A Delsarte–Yudin test of an eigenspace embedding of the Hoffman–Singleton graph as a ground state of 1/r⁶ on S²⁰

N = 50 classical particles lie on the unit sphere in ℝ²¹, and r is the chord between two. The energy E sums 1/r⁶ over all 1225 pairs, and E₀ is its minimum. The candidate is the vertices of the Hoffman–Singleton graph, which is distance-regular with intersection array {7, 6; 1, 1}, projected on the eigenspace −3 of its adjacency matrix and normalized.

Bounds are rounded outwards (lower ones down, upper ones up). Unlike other decimals, differences from a bound (also as percentages) use its printed value.

A vertex has 7, 42 others at graph distances 1, 2. The eigenvalue equation for the inner products t_i at distance i reads 7t₁ = −3, 1 + 6t₂ = −3t₁, so they are −3/7, 1/21. Their squares sum to 50/21 over all vertices, which confirms the dimension 50/(50/21) = 21.

With t = x·y = 1 − r²/2, a pair has f(t) = 1/(2 − 2t)³. The zonal polynomials of S²⁰ are P₁ = t, P₂ = (21t² − 1)/20, P₃ = (23t³ − 3t)/20, P₄ = (575t⁴ − 138t² + 3)/440, … Decimals are calculated from unrounded values, and then rounded.
t | partners n | f | P₂ | P₃ | P₄
−3/7 | 7 | 343/8000 | 1/7 | −9/343 | −177/26411
1/21 | 42 | 9261/64000 | −1/21 | −65/9261 | 1189/194481
So E/N = ½ Σ n f = 40817/12800. The candidate's structure factors S_k = 1 + Σ n P_k are S₁ = 0, S₂ = 0, S₃ = 230/441, S₄ = 123250/101871, so it's a 2-design. Any configuration's S_k are sums of squares, and for h = Σ c_k P_k,
2E/N = 50c₀ − h(1) + Σ n (f − h) + Σ_(k≥1) c_k S_k.
A bound needs h ≤ f and c₁, c₂, … ≥ 0.

Interpolating f at its own −3/7, −3/7, 1/21, 1/21 gives Newton coefficients 343/8000, 7203/80000, 0.259983, 0.521148, and h = 0.157126 + 0.455306 P₁ + 0.649395 P₂ + 0.453172 P₃. It proves E₀/N ≥ 3.0706, and misses the candidate by (c₃S₃)/2 ≈ 0.118.

In an ideal 3-design, the 49 partners would have Σt = −1, Σt² = 29/21, Σt³ = −1. Gauss quadrature puts them at the roots of 147t² + 105t − 2, that is at −0.7329, 0.0186, with weights 2.54, 46.46. Let h touch f nearby. The divided differences of f at −2/3, −2/3, 0, 0 are
order 0: 27/1000, 27/1000, 1/8, 1/8
order 1: 243/5000, 147/1000, 3/8
order 2: 369/2500, 171/500
order 3: 729/2500
Newton's products expand as
t + 2/3 = 2/3 + P₁
(t + 2/3)² = 31/63 + (4/3) P₁ + (20/21) P₂
(t + 2/3)²t = 4/63 + (119/207) P₁ + (80/63) P₂ + (20/23) P₃
So h = 5269/35000 + (47499/115000) P₁ + (447/875) P₂ + (729/2875) P₃. The slack f − h = (9/5000)(t + 2/3)²t²(267 − 404t + 162t²)/(1 − t)³ is nonnegative on [−1, 1). Hence E₀/N ≥ (50c₀ − h(1))/2 = (50 × 5269/35000 − 166/125)/2, and
3.0995 ≤ E₀/N ≤ 3.1889.

These bounds differ by 0.0894, which is 7.3% of the 1.23 saved over random positions. Of the slack, 11.8% comes from t = −3/7, 14.1% from t = 1/21 and 74.1% from S₃. The candidate is not a ground state: numerical descent reaches a verified E/N ≤ 3.1507, which is below the candidate's E/N by 0.0381, or 43% of the gap. So 3.0995 ≤ E₀/N ≤ 3.1507.

Lower degrees give 2.88 (degree 1, contacts at −0.02) and 3.05 (degree 2, contacts at −1, 0.008).